Bottom of the lowest band, from local energies, in a square lattice with plane group p4

A particle in the infinite continuum has H = −∇² + V, where

V = −0.5 C₁ + 0.4 C₂
C₁ = cos(2x − y) + cos(x + 2y)
C₂ = cos 3x + cos 3y

Lengths are in units of a/2π and energies of (2πħ/a)²/2m, for a square of side a. Reciprocal vectors G = (h, j) have integer entries, and |G|² = h² + j². Bound the least energy E₀, which is measured from V's mean.

Bounds are rounded outwards (lower ones down, upper ones up). Percentages come from the printed numbers.

Term by term V ≥ −(0.5×2 + 0.4×2) = −1.8, and subdividing the cell proves V ≥ v = −1.49. To improve on E₀ ≥ −1.49, write H = (∇ + ∇S)†·(∇ + ∇S) + ε, with S real and periodic. Here ε = V + ∇²S − |∇S|² is the local energy of exp(−S). The first term is nonnegative and annihilates exp(−S), so min ε ≤ E₀ ≤ max ε (Barta).

Build S from C₁ and C₂. Each symmetrized wave C below has −∇²C = tC, so its coefficient in ∇Cᵢ·∇Cⱼ is that in CᵢCⱼ times (tᵢ + tⱼ − t)/2.

wave | t | size at most
C₁ | 5 | 2
C₂ | 9 | 2
C₃ = cos x cos y | 2 | 1
C₄ = cos 2x cos 2y | 8 | 1
C₅ = cos(3x + y) + cos(x − 3y) | 10 | 2
C₆ = cos 3x cos 3y | 18 | 1
C₇ = cos(4x + 2y) + cos(2x − 4y) | 20 | 2
C₈ = cos(4x − 2y) + cos(2x + 4y) | 20 | 2
C₉ = cos(5x − y) + cos(x + 5y) | 26 | 2
C₁₀ = cos 6x + cos 6y | 36 | 2

C₁² = 1 + C₅ + (1/2) C₈, so |∇C₁|² = 5 − (5/2) C₈
C₁C₂ = C₃ + C₄ + (1/2) C₇ + (1/2) C₉, so ∇C₁·∇C₂ = 6 C₃ + 3 C₄ − (3/2) C₇ − 3 C₉
C₂² = 1 + 2 C₆ + (1/2) C₁₀, so |∇C₂|² = 9 − (9/2) C₁₀

For S = s₁C₁ + s₂C₂, ε has mean −5 s₁² − 9 s₂², and its terms include C₁ times −0.5 − 5 s₁ and C₂ times 0.4 − 9 s₂.

The coefficients −0.1 and 2/45 would make ∇²S cancel V. Tuned for a term-by-term estimate, S = −0.1 C₁ + 0.044 C₂ gives
ε = −0.067424 + 0.004 C₂ + 0.0528 C₃ + 0.0264 C₄ − 0.0132 C₇ + 0.025 C₈ − 0.0264 C₉ + 0.008712 C₁₀.
The waves add up to at most 0.23383 in size, so E₀ ≥ −0.3013.

Tuned for the true minimum, S = −0.092 C₁ + 0.042 C₂ gives
ε = −0.058196 − 0.04 C₁ + 0.022 C₂ + 0.046368 C₃ + 0.023184 C₄ − 0.011592 C₇ + 0.02116 C₈ − 0.023184 C₉ + 0.007938 C₁₀.
Subdivision proves −0.1948 ≤ ε ≤ 0.104 everywhere.

Since min ε is concave in S, it can be maximized numerically, and then proved by subdivision. The listed waves join S in order of their terms' sizes in the last ε above. The shortfall is measured from the upper end of −0.067974 ≤ E₀ ≤ −0.067973, which Ritz's method and a Schur complement give in 424 fully symmetric functions (the ground state is positive, so it has that symmetry).

waves in S | rounded coefficients of C₁, C₂ | E₀ ≥ | relative shortfall | time
C₁ and C₂ | −0.092, 0.042 | −0.1924 | 183% | 22 ms
+ C₃, C₉ | −0.096, 0.044 | −0.1398 | 106% | 36 ms
+ C₄, C₇, C₈ | −0.099, 0.044 | −0.0933 | 37% | 69 ms
+ C₅, C₆, C₁₀ | −0.099, 0.044 | −0.0789 | 16% | 63 ms
+ 10 more from the previous row's ε | −0.100, 0.044 | −0.0713 | 4.9% | 0.1 s
+ 20 more from the previous row's ε | −0.100, 0.044 | −0.06826 | 0.42% | 0.7 s

Add one wave to C₁ and C₂ and optimize again, for six of the eight others. C₃ with a rounded coefficient of 0.031 gives E₀ ≥ −0.1598 (removing 26% of the shortfall), C₇ with −0.0018 gives −0.1890 (2.7%), C₈ with 0.0020 gives −0.1472 (36%), C₉ with −0.0018 gives −0.1417 (41%) and C₁₀ with 0.00047 gives −0.1864 (4.8%). C₄ removes little or nothing.

Second-order perturbation theory gives −0.5²×1/5 − 0.4²×1/9 ≈ −0.067778, which is provably too high, by about 0.29% of |E₀|.